The shared triton in the enol of 2-nitromalonaldehyde

In the enol of 2-nitromalonaldehyde (SMILES O=C/C(=C\O)[N+](=O)[O-]), let x be the part of the nuclei's displacement that changes sign when the triton moves from one O to the other, and y the accompanying part that does not, in mass-weighted units of 0.558 and 0.486 √u Å. In cm⁻¹, on the whole plane,

H = −54.2 ∂²/∂x² − 71.3 ∂²/∂y² + V(x) + 1950(y − x²)², V = −1706.5x² + 952.5x⁴.

The surface was fitted to MP2/def2-TZVP energies near the valley, for |x| ≤ 1 (rms error 40 cm⁻¹); the rounded numbers define H. With other modes frozen and an approximate barrier, its splittings can be far from the molecule's. Bound the lowest levels that are even and odd in x, E₀ and E₁, and δ = E₁ − E₀. All claims are about this model, not about experiment.

Bounds, including intermediate ones, derived ones and any figure marked "at least", are rounded outwards (lower ones down, upper ones up). Percentages and values of δ come from the printed numbers.

The valley y = x² has minima of −764.3 at x = ±0.946. At each x, the motion in y is an oscillator with ground energy √(71.3·1950) ≥ 372.873. Replacing it by that number lowers H (Brattsev and Epstein's form of the Born–Oppenheimer bound). The remaining −54.2 d²/dx² + V has certified levels above −388.337 and −354.820, so E₀ and E₁ are at least −15.464 and 18.053.

The same oscillator state, f(x)exp(−a(y − x²)²/2) with a = √(1950/71.3), gives Born and Huang's upper bounds. Its dependence on x adds 2·54.2·ax² ≤ 566.9x² to V, and the levels are at most 275.068 and 402.990. Holding the Gaussian at y = 0.45 instead turns V into 394.875 − 3461.5x² + 2902.5x⁴, and gives 262.867 and 320.904.

For a convergent lower bound, set aside 0.2 of the spring as a fixed oscillator:

1950(y − x²)² = 390(y − 0.45)² + 1560S² − (390/0.8)(x² − 0.45)², S = y − 0.45 − (x² − 0.45)/0.8.

V plus the negative term is about −13658.12 + 3754.25x² + 465(x² − 5.4)². So H is two oscillators, with quanta 902.18 and 333.51, plus squares. Bazley and Fox's S² ≥ SPS, with P the projector on products of N states in x, of one parity, and L in y, and the like for the other square, leaves a finite matrix. The upper ends are Ritz values in (N + 1) × (L + 1) states. Past 8 × 6, each row is the tightest on E₀ of three sizes tried.

N × L | E₀ | E₁ | δ | time
3 × 2 | [−7378, 186] | [−6363, 224] | [−6549, 7602] | 20 ms
4 × 3 | [−5327, 154] | [−4273, 202] | [−4427, 5529] | 20 ms
6 × 4 | [−1075, 147] | [−97, 195] | [−244, 1270] | 20 ms
8 × 6 | [142.0, 143.8] | [189.8, 191.5] | [46.0, 49.5] | 30 ms
8 × 11 | [143.333, 143.416] | [191.089, 191.143] | [47.67, 47.81] | 60 ms
11 × 15 | [143.41009, 143.41056] | [191.13729, 191.13765] | [47.72673, 47.72756] | 200 ms

This passes the adiabatic lower bound at 8 × 6. Relative to the zero-point energy 908, that bound is off by 17%, Born and Huang's by 14% and the fixed Gaussian's by 13%. For this model of the enol of 2-nitromalonaldehyde with a triton, the best bounds above give 47.72673 ≤ δ ≤ 47.72756. Differences of one-sided bounds are not bounds: the valley alone gives δ ≈ 33.517 (too low), Born and Huang's state gives δ ≈ 127.922 (too high) and the fixed Gaussian gives δ ≈ 58.037 (too high). E₀ lies below the saddle's energy plus the zero-point energy in y, by at least 220.

Gaps and ratios use the printed bounds unless stated. Intermediate decimals and uncertified values are each rounded from full precision.